Lowest level of a hexomino with free, repulsive and attractive walls

· A ·
B C D
E F ·

In the union of these 6 unit squares, a particle has the energy ∫|∇ψ|² + ∮αψ², so that ∂ψ/∂n + αψ = 0 on the boundary. Here α = −0.5 along the top of B and the right of F; α = 0.5 along the left of A, the right of A and the top of A; and α = 0 (free, or Neumann) on every other wall. Bound the lowest eigenvalue λ, in the continuum, and decide its sign. Then bound the probabilities of some well-occupied squares.

Bounds, including those on probabilities, are rounded outwards (lower ones down, upper ones up). Gaps and the probabilities' ranges come from the printed numbers.

A constant ψ gives λ ≤ (0.5×3 − 0.5×2)/6 = 1/12. Along a straight run of squares, the energy per unit probability is at least the lowest level of an interval with the same length and end coefficients.

direction | runs | length | α at the ends | level ≥
along x | A | 1 | 0.5, 0.5 | 0.921
along x | BCD | 3 | 0, 0 | 0
along x | EF | 2 | −0.5, 0 | −0.360
along y | ACF | 3 | 0, 0.5 | 0.108
along y | BE | 2 | −0.5, 0 | −0.360
along y | D | 1 | 0, 0 | 0

No square's two runs are cheaper than E's, so slicing gives λ ≥ −0.72.

From above, try a piecewise bilinear ψ with these corner values:

 ·  3  4  ·
15  9  7  9
11 11 11  8
11 11 16  ·

Summed over A to F, ∫|∇ψ|² = (132 + 96 + 64 + 40 + 0 + 100)/6 = 72 and ∫ψ² = (1254 + 4800 + 3280 + 2770 + 4356 + 5446)/36 = 1217/2. The integral of ψ² is 994/3 where α = −0.5 and 247/3 where α = 0.5. So λ ≤ −105/1217 ≤ −0.08627.

Hersch's method gives each shared edge its own number p, and adds p∫ψ² over that edge to the energy on one side and −p∫ψ² on the other, which changes nothing in total. Each square then separates into intervals with these Robin coefficients at their ends (α at walls), and λ is at least the lowest square's level. The table gives each interval's two coefficients and its ground state, with rounded constants and coordinates measured within the square, and adds up the exact levels, each rounded down.

square | x ends: ground state | y ends: ground state | level ≥
A | (0.5, 0.5): cos(0.960x − 0.48) | (−0.96, 0.5): cosh(1.05(1−y) + 0.52) | 0.921 − 1.098 = −0.177
B | (0, 0.43): cos(0.612x) | (0.06, −0.5): cosh(0.740y + 0.081) | 0.374 − 0.548 = −0.174
C | (−0.43, 0.17): cosh(0.603(1−x) + 0.29) | (−0.37, 0.96): sin(0.442(1−y) + 0.43) | −0.364 + 0.195 = −0.169
D | (−0.17, 0): cosh(0.424(1−x)) | (0, 0): 1 | −0.181
E | (0, −0.11): cosh(0.338x) | (0, −0.06): cosh(0.247y) | −0.115 − 0.062 = −0.177
F | (0.11, −0.5): cosh(0.713x + 0.16) | (0, 0.37): cos(0.573y) | −0.510 + 0.328 = −0.182

Hence λ ≥ −0.182, set by F. Subdividing tightens this. Each row below uses the optimal p on its grid for the lower bound, and Rayleigh–Ritz with piecewise biquadratic functions for the upper one. The best trial state's kinetic energy is 0.149. Graded parts grow as 1:3:5:… from both ends.

parts per side | numbers p | functions | lower | upper | gap/kinetic energy | time
1 | 6 | 37 | −0.176 | −0.124 | 35% | 7 ms
2 equal | 36 | 121 | −0.149 | −0.129 | 13% | 10 ms
4 graded | 168 | 433 | −0.1377 | −0.1320 | 3.8% | 20 ms
8 graded | 720 | 1633 | −0.1341 | −0.1326 | 1.0% | 60 ms
16 graded | 2976 | 6337 | −0.13307 | −0.13269 | 0.26% | 0.3 s

The attraction pulls λ below zero, which the bilinear trial state is the first to prove.

Add a potential ±v where the ground state has probability P. As a trial state it gives λ(±v) ≤ λ ± vP, so with λ ≤ −0.13269, Hersch's lower bounds on λ(+v) and λ(−v) confine P.

place | v | λ(+v) ≥ | λ(−v) ≥ | proved range of P | best trial state
F | 0.1 | −0.10803 | −0.16005 | 24.6% to 27.4% | 26.0%
B | 0.1 | −0.11056 | −0.15757 | 22.1% to 24.9% | 23.5%
E | 0.1 | −0.11356 | −0.15413 | 19.1% to 21.5% | 20.3%
C | 0.2 | −0.10515 | −0.16279 | 13.7% to 15.1% | 14.4%